An off-centre donor in a parabolic dot

The confinement has ω_x = 1, ω_y = 1 and ω_z = 1. In effective atomic units and without spin, H = ½p² + ½x² + ½y² + ½(z − 2)² − 1/r. Enclose E, the lowest level with L_z = m = 0, in the 3D continuum.

Bounds, including intermediate ones, are rounded outwards (lower ones down, upper ones up). Gaps and percentages come from the printed numbers.

Expanded, H = H₀ − 1/r with H₀ = ½p² + ½ρ² + ½z² − 2z + 2, where ρ² = x² + y². Its transverse frequency is 1. Its spectrum in the sector starts at E₀ = 1 + 0.5·1 = 1.5.

Dropping the harmonic terms leaves the Coulomb level n = 1, so E ≥ −1/2. Giving 0.315p² to the attraction puts its level n = 1 at −0.5/0.63. Then H₀ − 0.315p² starts at 1.5·√0.37 ≥ 0.9124. Together, E ≥ 0.1187. From above, the trial function e^(−λr) with nℓ = 1s has ⟨H⟩ = 0.5λ² − λ + 2 + 1.5/λ², and λ = 1.7 gives E ≤ 2.2641.

To prove E ≥ ε, show that H − ε has no negative eigenvalue. For a share t of the kinetic energy, write H − ε = [t(p² + λ²)/2 − 1/r] + W. The bracket is diagonal in the Sturmians, which are Coulomb functions with the common exponent λ and ⟨1/r⟩ = 1. Its entries are tλn − 1, with n = radial nodes + ℓ + 1, so only the first few are negative. If W ≥ 0, then W ≥ WP(PWP)⁻¹PW for any projector P (Aronszajn), and with P on a few Sturmians that leaves a finite matrix. For one function φ, with w = ⟨s, Wφ⟩ on each Sturmian s, the determinant changes sign, so that one negative eigenvalue is lifted, if ⟨φ, Wφ⟩ + Σw²/(tλn − 1) < 0. Sturmians left out of a table have w = 0.

Take t = 0.26, λ = 2.2 and ε = 0.63. Then H₀ − 0.13p² starts at 1.5·√0.74 ≥ 1.2903. That is at least ε + tλ²/2 = 1.2592, so W ≥ 0. For the single Sturmian φ with nℓ = 1s,
  Wφ = [1.628/r − 1.05 + ½ρ² + ½z² − 2z]φ.
The table has each operator's element between s and φ at λ = 1. By scaling, w is their sum with the weights −1.05/2.2 ≈ −0.477273, 0.5/2.2³ ≈ 0.0469572, 0.5/2.2³ ≈ 0.0469572 and −2/2.2² ≈ −0.413223, plus 1.628 for s = φ.
s (nℓ) | overlap | ρ² | z² | z | w | tλn − 1 | w²/(tλn − 1)
1s | 1 | 2 | 1 | 0 | 1.2916 | −0.428 | −3.8977
2s | −√2/2 | −3√2 | −3√2/2 | 0 | 0.038649 | 0.144 | 0.0104
2p | 0 | 0 | 0 | √2 | −0.58439 | 0.144 | 2.3716
3s | 0 | 2√3 | √3 | 0 | 0.24400 | 0.716 | 0.083151
3p | 0 | 0 | 0 | −√2/2 | 0.29219 | 0.716 | 0.11924
3d | 0 | −√6 | √6 | 0 | 0 | 0.716 | 0
4s | 0 | −1 | −1/2 | 0 | −0.070436 | 1.288 | 0.00385
4d | 0 | 1 | −1 | 0 | 0 | 1.288 | 0
The last column and ⟨φ, Wφ⟩ = 1.2916 add up to −0.018 < 0. That lifts the bracket's only negative entry, so E ≥ 0.63.

A mixture φ = Σ c·s does better, at t = 0.35, λ = 1.5 and ε = 0.73. Then H₀ − 0.175p² starts at 1.5·√0.65 ≥ 1.2093. That covers ε + tλ²/2 = 1.12375. With ⟨X⟩ for ⟨s, Xφ⟩ at λ = 1.5,
  w = ⟨s, Wφ⟩ = 0.975·n·c + 0.145⟨1⟩ + 0.5⟨ρ²⟩ + 0.5⟨z²⟩ − 2⟨z⟩.
s (nℓ) | c | ⟨1⟩ | ⟨ρ²⟩ | ⟨z²⟩ | ⟨z⟩ | w | tλn − 1 | w²/(tλn − 1)
1s | 10 | 6.1953 | 4.6688 | 2.3344 | 1.2571 | 11.636 | −0.475 | −285.05
2s | 1 | −3.38071 | −8.42264 | −4.21132 | −2.66667 | 0.47616 | 0.05 | 4.5346
2p | 2 | 2.6667 | 3.5556 | 5.3333 | 4.9521 | −1.1731 | 0.05 | 27.523
3s | 0 | −0.81650 | 4.4578 | 2.2289 | 2.1773 | −1.1296 | 0.575 | 2.2191
3p | 0 | −1.3333 | −5.3333 | −8.0000 | −1.3649 | −4.1302 | 0.575 | 29.667
3d | 0 | 0 | −4.6917 | 4.6917 | 3.0792 | −6.1584 | 0.575 | 65.958
4s | 0 | 0 | 0.80827 | 0.40414 | −0.62854 | 1.8633 | 1.1 | 3.1563
4p | 0 | 0 | 3.3731 | 5.0596 | −0.70273 | 5.6218 | 1.1 | 28.731
4d | 0 | 0 | 0.44881 | −0.44881 | −1.2571 | 2.5142 | 1.1 | 5.7465
5s | 0 | 0 | −0.93697 | −0.46849 | 0 | −0.70273 | 1.625 | 0.304
5p | 0 | 0 | −0.795046 | −1.19257 | 0 | −0.99381 | 1.625 | 0.608
Here Σ cw = 114.5 and the last column sums to −116.6. Their total is negative, so E ≥ 0.73.

Now P takes all Sturmians with n ≤ N. The upper bound is Rayleigh–Ritz's in the same shells, with its own λ, and both are checked in interval arithmetic.
N | functions | λ | t | lower | upper | gap/binding | seconds, given λ
1 | 1 | 2.2 | 0.26 | 0.63 | 2.3 | 3.0 | 0.03
2 | 3 | 2 | 0.23 | 0.856 | 1.50 | 1.2 | 0.03
3 | 6 | 2.3 | 0.17 | 0.914 | 1.18 | 0.48 | 0.03
5 | 15 | 2.3 | 0.1621 | 0.9437 | 0.985 | 0.075 | 0.04
7 | 28 | 2.3 | 0.1612 | 0.94734 | 0.9523 | 0.0090 | 0.05
10 | 55 | 3 | 0.1047 | 0.94768 | 0.947918 | 4.3e-4 | 0.09
14 | 105 | 4 | 0.06301 | 0.9478203 | 0.94782891 | 1.6e-5 | 0.2
20 | 210 | 4 | 0.063 | 0.9478281707 | 0.9478281771 | 1.2e-8 | 0.1
The binding energy obeys 0.5521718229 ≤ E₀ − E ≤ 0.5521718293, and relative gaps use its lower end. The earlier lower bounds fall short of the best upper one by 262% (free atom), 150% (shared kinetic energy), 58% (one-function projection) and 39% (mixture).

Perturbation theory from −1/2 adds 3.5 at first order, and −8.0625 (ℓ = 0) and −9 (ℓ = 1) at second order. Its total, −14.1, is below the best lower bound by 2730% of the binding energy.

Keeping only the lowest angular momenta, at N = 14 and the same λ, with t searched afresh:
max ℓ | its weight in ψ at N = 20 (uncertified) | lower | upper
0 | 0.3422 | 0.35 | 2.2
1 | 0.3947 | 0.74 | 1.44
2 | 0.1876 | 0.903 | 1.12
3 | 0.0587 | 0.9407 | 0.998
4 | 0.0138 | 0.9469 | 0.960

The best Ritz function's moments (uncertified), with the first trial's in brackets, are ⟨1/r⟩ ≈ 0.641 (1.70), ⟨ρ²⟩ ≈ 0.905 (0.692), ⟨z²⟩ ≈ 3.30 (0.346) and ⟨z⟩ ≈ 1.64 (0).

Varying a factor on the confining frequencies:
factor | E₀ | binding at least | at most
0.3 | 0.45 | 0.69673 | 0.69674
0.7 | 1.05 | 0.61007 | 0.61008
1 | 1.5 | 0.55217 | 0.55218
1.4 | 2.1 | 0.52274 | 0.52277

The sector's lowest level of H + gz is concave in g, and its slope is the mean ⟨z⟩. So the chords between lower bounds at ±g and E ≤ 0.9478281771 enclose that mean.
g | lower at g | lower at −g | mean ≥ | ≤
0.6 | 1.6864380632 | −0.2798131050 | 1.23 | 2.05
0.06 | 1.0439317227 | 0.8466366471 | 1.601 | 1.687
0.006 | 0.9576682457 | 0.9379371942 | 1.6400 | 1.6485